Five particles on a line with contact forces, of masses 1, 1, 1, 3 and 1

In the 1D continuum (ħ = 1), five particles with masses 1, 1, 1, 3 and 1 have
H = p₁²/2 + p₂²/2 + p₃²/2 + p₄²/6 + p₅²/2 − 3δ(x₁₂) − 3δ(x₁₃) − δ(x₁₄) − 3δ(x₁₅) − 3δ(x₂₃) − δ(x₂₄) − 3δ(x₂₅) − δ(x₃₄) − 3δ(x₃₅) − 2δ(x₄₅).
E is the bottom of the spectrum at zero total momentum, with no exchange symmetry imposed. Here xᵢⱼ = xᵢ − xⱼ.

Final and intermediate bounds are rounded outwards (lower ones down, upper ones up). Percentage gaps come from the printed bounds.

1. Pairs. If the momentum k is conjugate to a separation x, the lowest level of ak² − gδ(x) is −g²/(4a). A sum of such terms is at least the sum of their minima, and repulsions can be dropped. If each particle splits its kinetic energy equally among its pairs, they get a = 1/4, 1/4, 1/6, 1/4, 1/4, 1/6, 1/4, 1/6, 1/4, 1/6, and E ≥ −(6·9/(1/4) + 3/(1/6) + 4/(1/6))/4 = −64.5.

2. Local energy. The kinks of ψ = exp(−(3/4)(2|x₁₂| + 2|x₁₃| + |x₁₄| + 2|x₁₅| + 2|x₂₃| + |x₂₄| + 2|x₂₅| + |x₃₄| + 2|x₃₅| + 2|x₄₅|)) cancel every δ. With the particles in a given order, ψ decays along each gap at a rate that sums the coefficients across it. Let Q = Σ (change of rate at a particle)²/(its mass). With rates in units of 3/4, Hψ/ψ = −(9/32)Q. Up to symmetry the orders are
12345: rates 7, 10, 9, 8; Q = 7² + 3² + 1² + 1²/3 + 8² = 370/3
12354: rates 7, 10, 9, 5; Q = 7² + 3² + 1² + 4² + 5²/3 = 250/3
12435: rates 7, 10, 11, 8; Q = 7² + 3² + 1²/3 + 3² + 8² = 394/3
12453: rates 7, 10, 11, 7; Q = 7² + 3² + 1²/3 + 4² + 7² = 370/3
12534: rates 7, 10, 10, 5; Q = 7² + 3² + 5² + 5²/3 = 274/3
12543: rates 7, 10, 10, 7; Q = 7² + 3² + 3²/3 + 7² = 110
14235: rates 7, 10, 11, 8; Q = 7² + 3²/3 + 1² + 3² + 8² = 126
14253: rates 7, 10, 11, 7; Q = 7² + 3²/3 + 1² + 4² + 7² = 118
15234: rates 7, 11, 10, 5; Q = 7² + 4² + 1² + 5² + 5²/3 = 298/3
41235: rates 5, 10, 11, 8; Q = 5²/3 + 5² + 1² + 3² + 8² = 322/3
By Barta's inequality the worst order, 12435, gives E ≥ −(9/32)·(394/3) = −591/16 ≥ −36.94.

3. The same ψ as a trial state. An order's weight is its relative multiplicity (1 unless marked) over the product of its rates:
Σ weights = 1/5040 + 1/3150 + 1/6160 + 1/5390 + 1/3500 + 1/4900 + 1/6160 + 1/5390 + 1/3850 + 1/4400 ≤ 0.0021885,
Σ weights·Q = (370/3)/5040 + (250/3)/3150 + (394/3)/6160 + (370/3)/5390 + (274/3)/3500 + 110/4900 + 126/6160 + 118/5390 + (298/3)/3850 + (322/3)/4400 ≥ 0.23621,
so E ≤ −(9/32)·0.23621/0.0021885 ≤ −30.35.

Result: −36.94 ≤ E ≤ −30.35. Relative to the trial state's total binding, 30.35, the gaps are 113% (equal shares) and 21.7% (local energy). Orders equivalent to 12435 hold 7.4% of ψ², and those equivalent to 12354, with the largest weight, hold 14.5%.

The same argument bounds each pair of fragments. Their largest Q add up to one of these values, each shown for one split:
2345 and 1: 5² + 2²/3 + 1² + 6² = 190/3
1235 and 4: 6² + 2² + 2² + 6² = 80
1234 and 5: 5² + 1² + 1²/3 + 5² = 154/3
345 and 12: 3² + 1²/3 + 4² + 2² + 2² = 100/3
234 and 15: 3² + 3² + 2² + 2² = 26
123 and 45: 4² + 4² + 2²/3 + 2² = 112/3
So the break-up threshold is at least −(9/32)·80 = −22.5, and the cluster is bound by at least 7.85.

Second case. Five particles with masses 1, 1, 1, 1 and 3 have
H = p₁²/2 + p₂²/2 + p₃²/2 + p₄²/2 + p₅²/6 − 6δ(x₁₂) − 6δ(x₁₃) − δ(x₁₄) − 2δ(x₁₅) − 6δ(x₂₃) − δ(x₂₄) − 2δ(x₂₅) − δ(x₃₄) − 2δ(x₃₅) + δ(x₄₅).

1. Pairs. If each particle splits its kinetic energy equally among its attractive pairs, they get a = 1/4, 1/4, 7/24, 13/72, 1/4, 7/24, 13/72, 7/24, 13/72, and E ≥ −(3·36/(1/4) + 3/(7/24) + 3·4/(13/72))/4 = −11574/91 ≥ −127.19.

2. Local energy. The kinks of ψ = exp(−(1/4)(12|x₁₂| + 12|x₁₃| + 2|x₁₄| + 6|x₁₅| + 12|x₂₃| + 2|x₂₄| + 6|x₂₅| + 2|x₃₄| + 6|x₃₅| − 3|x₄₅|)) cancel every δ. With rates in units of 1/4, Hψ/ψ = −(1/32)Q. Up to symmetry the orders are
12345: rates 32, 40, 24, 15; Q = 32² + 8² + 16² + 9² + 15²/3 = 1500
12354: rates 32, 40, 24, 3; Q = 32² + 8² + 16² + 21²/3 + 3² = 1500
12435: rates 32, 40, 35, 15; Q = 32² + 8² + 5² + 20² + 15²/3 = 1588
12453: rates 32, 40, 35, 32; Q = 32² + 8² + 5² + 3²/3 + 32² = 2140
12534: rates 32, 40, 31, 3; Q = 32² + 8² + 9²/3 + 28² + 3² = 1908
12543: rates 32, 40, 31, 32; Q = 32² + 8² + 9²/3 + 1² + 32² = 2140
14235: rates 32, 31, 35, 15; Q = 32² + 1² + 4² + 20² + 15²/3 = 1516
14253: rates 32, 31, 35, 32; Q = 32² + 1² + 4² + 3²/3 + 32² = 2068
15234: rates 32, 35, 31, 3; Q = 32² + 3²/3 + 4² + 28² + 3² = 1836
41235: rates 3, 31, 35, 15; Q = 3² + 28² + 4² + 20² + 15²/3 = 1284
By Barta's inequality a worst order, 12453, gives E ≥ −(1/32)·2140 = −535/8 ≥ −66.88.

3. The same ψ as a trial state.
Σ weights = 1/460800 + 1/92160 + 1/672000 + 1/1433600 + 1/119040 + 1/1269760 + 1/520800 + 1/1111040 + 1/104160 + 1/48825 ≤ 0.000057297,
Σ weights·Q = 1500/460800 + 1500/92160 + 1588/672000 + 2140/1433600 + 1908/119040 + 2140/1269760 + 1516/520800 + 2068/1111040 + 1836/104160 + 1284/48825 ≥ 0.089797,
so E ≤ −(1/32)·0.089797/0.000057297 ≤ −48.97.

Result: −66.88 ≤ E ≤ −48.97. Relative to the trial state's total binding, 48.97, the gaps are 160% (equal shares) and 36.6% (local energy). Orders equivalent to 12453 hold 1.2% of ψ², and those equivalent to 41235, with the largest weight, hold 35.7%.

The same argument bounds each pair of fragments. Their largest Q (0 for one without attraction) add up to one of these values, each shown for one split:
2345 and 1: 20² + 3² + 3²/3 + 20² = 812
1235 and 4: 30² + 6² + 6²/3 + 30² = 1848
1234 and 5: 26² + 2² + 2² + 26² = 1360
345 and 12: 8² + 5² + 3²/3 + 12² + 12² = 380
235 and 14: 18² + 18² + 2² + 2² = 656
234 and 15: 14² + 14² + 6² + 6²/3 = 440
123 and 45: 24² + 24² = 1152
So the break-up threshold is at least −(1/32)·1848 = −57.75, which is too low for −48.97 to prove binding.

Third case. Five particles with masses 1, 1, 1, 3 and 1 have
H = p₁²/2 + p₂²/2 + p₃²/2 + p₄²/6 + p₅²/2 − δ(x₁₂) − δ(x₁₃) − 2δ(x₁₅) − δ(x₂₃) − 2δ(x₂₅) − 2δ(x₃₅) − δ(x₄₅).

1. Pairs. If each particle splits its kinetic energy equally among its attractive pairs, they get a = 1/3, 1/3, 7/24, 1/3, 7/24, 7/24, 7/24, and E ≥ −(3/(1/3) + 3·4/(7/24) + 1/(7/24))/4 = −375/28 ≥ −13.393.

2. Local energy. The kinks of ψ = exp(−(1/4)(2|x₁₂| + 2|x₁₃| + 4|x₁₅| + 2|x₂₃| + 4|x₂₅| + 4|x₃₅| + 3|x₄₅|)) cancel every δ. With rates in units of 1/4, Hψ/ψ = −(1/32)Q. Up to symmetry the orders are
12345: rates 8, 12, 12, 15; Q = 8² + 4² + 3²/3 + 15² = 308
12354: rates 8, 12, 12, 3; Q = 8² + 4² + 9² + 3²/3 = 164
12435: rates 8, 12, 15, 15; Q = 8² + 4² + 3²/3 + 15² = 308
12453: rates 8, 12, 15, 8; Q = 8² + 4² + 3²/3 + 7² + 8² = 196
12534: rates 8, 12, 11, 3; Q = 8² + 4² + 1² + 8² + 3²/3 = 148
12543: rates 8, 12, 11, 8; Q = 8² + 4² + 1² + 3²/3 + 8² = 148
14235: rates 8, 11, 15, 15; Q = 8² + 3²/3 + 4² + 15² = 308
14253: rates 8, 11, 15, 8; Q = 8² + 3²/3 + 4² + 7² + 8² = 196
15234: rates 8, 15, 11, 3; Q = 8² + 7² + 4² + 8² + 3²/3 = 196
41235: rates 3, 11, 15, 15; Q = 3²/3 + 8² + 4² + 15² = 308
By Barta's inequality a worst order, 12345, gives E ≥ −(1/32)·308 = −9.625.

3. The same ψ as a trial state.
Σ weights = 1/17280 + 1/3456 + 1/21600 + 1/11520 + 1/3168 + 1/8448 + 1/19800 + 1/10560 + 1/3960 + 1/7425 = 5/3456 ≤ 0.0014468,
Σ weights·Q = 308/17280 + 164/3456 + 308/21600 + 196/11520 + 148/3168 + 148/8448 + 308/19800 + 196/10560 + 196/3960 + 308/7425 = 247/864 ≥ 0.28587,
so E ≤ −(1/32)·0.28587/0.0014468 ≤ −6.174.

Result: −9.625 ≤ E ≤ −6.174. Relative to the trial state's total binding, 6.174, the gaps are 117% (equal shares) and 55.9% (local energy). Orders equivalent to 12345 hold 4.0% of ψ², and those equivalent to 12534, with the largest weight, hold 21.8%.

The same argument bounds each pair of fragments. Their largest Q add up to one of these values, each shown for one split:
2345 and 1: 6² + 2² + 3²/3 + 11² = 164
1235 and 4: 8² + 4² + 12² = 224
1234 and 5: 4² + 4² = 32
345 and 12: 4² + 3²/3 + 7² + 2² + 2² = 76
235 and 14: 6² + 2² + 8² = 104
234 and 15: 2² + 2² + 4² + 4² = 40
123 and 45: 4² + 4² + 3²/3 + 3² = 44
So the break-up threshold is at least −(1/32)·224 = −7, which is too low for −6.174 to prove binding.